A Delsarte–Yudin test of the axes through the vectors with 3 nonzero entries ±1 in 11 dimensions as a ground state of −r on ℝP¹⁰

N = 660 undirected axes in ℝ¹¹ act as classical particles. Two at an angle θ have the distance r = sin θ. The energy E sums −r over all 217470 pairs, and E₀ is its minimum. The candidate is the axes through the vectors in ℝ¹¹ with 3 entries ±1 and any others 0, normalized.

Bounds are rounded outwards (lower ones down, upper ones up). Unlike other decimals, differences from a bound (also as percentages) use its printed value.

A vector that shares j nonzero positions with a given one, i of them with the opposite sign, can be chosen in C(3, j) C(j, i) C(8, 3 − j) 2^(3 − j) ways, and the inner product is (j − 2i)/3. Opposite points share an axis, so the counts at ± each inner product are added and halved.

With t = cos²θ, a pair has f(t) = −(1 − t)^(1/2). The zonal polynomials of ℝP¹⁰ are P₁ = (11t − 1)/10, P₂ = (65t² − 26t + 1)/40, P₃ = (323t³ − 255t² + 45t − 1)/112, P₄ = (7429t⁴ − 9044t³ + 3230t² − 340t + 5)/1280, … Decimals are calculated from unrounded values, and then rounded.
t | partners n | f | P₁ | P₂ | P₃ | P₄
0 | 272 | −1 | −1/10 | 1/40 | −1/112 | 1/256
1/9 | 339 | −0.942809 | 1/45 | −11/405 | 59/5103 | −107/32805
4/9 | 48 | −0.745356 | 7/18 | 37/648 | −2197/81648 | −0.0095349
So E/N = ½ Σ n f = −313.6947. The candidate's structure factors S_k = 1 + Σ n P_k are S₁ = 0, S₂ = 4/3, S₃ = 680/567, S₄ = 7277/14580, so it's a 1-design. Any configuration's S_k are sums of squares, and for h = Σ c_k P_k,
2E/N = 660c₀ − h(1) + Σ n (f − h) + Σ_(k≥1) c_k S_k.
A bound needs h ≤ f and c₁, c₂, … ≥ 0.

Interpolating f at its own 0, 1/9, 1/9, 4/9, 4/9 gives Newton coefficients −1, 0.5147186, 0.1405031, 0.1025641, 0.1019825, and h = −0.9513198 + 0.5148846 P₁ + 0.1292395 P₂ + 0.05503894 P₃ + 0.01757136 P₄. It proves E₀/N ≥ −313.819, and misses the candidate by (c₂S₂ + c₃S₃ + c₄S₄)/2 ≈ 0.124.

In an ideal 3-design, the 659 partners would have Σt = 59, Σt² = 167/13, Σt³ = 47/13. Gauss quadrature puts them at the roots of 1755t² − 572t + 17, that is at 0.0331, 0.2928, with weights 515.79, 143.21. Let h touch f nearby. The divided differences of f at 1/20, 1/20, 5/17, 5/17 are
order 0: −0.9746794, −0.9746794, −0.8401681, −0.8401681
order 1: 0.5129892, 0.5510105, 0.595119
order 2: 0.15575, 0.1806856
order 3: 0.1021461
Newton's products expand as
t − 1/20 = 9/220 + (10/11) P₁
(t − 1/20)² = 823/57200 + (3/11) P₁ + (8/13) P₂
(t − 1/20)²(t − 5/17) = 433/486200 + (69/1496) P₁ + (5108/20995) P₂ + (112/323) P₃
So h = −0.9513616 + 0.5135423 P₁ + 0.1206979 P₂ + 0.03541907 P₃. The slack f − h = (t − 1/20)²(t − 5/17)² f⁽⁴⁾(ξ)/24 is nonnegative, like every derivative of f. Hence E₀/N ≥ (660c₀ − h(1))/2 ≈ (660 × (−0.9513616) − (−0.2817023))/2, and
−313.809 ≤ E₀/N ≤ −313.694.

These bounds differ by 0.115, which is 48% of the 0.239 saved over random positions. Of the slack, 1.7% comes from t = 0, 1.4% from t = 1/9, 7.5% from t = 4/9, 70.7% from S₂ and 18.7% from S₃.

Lower degrees give −314.41 (degree 1, contacts at 0.09) and −313.85 (degree 2, contacts at 0, 0.218).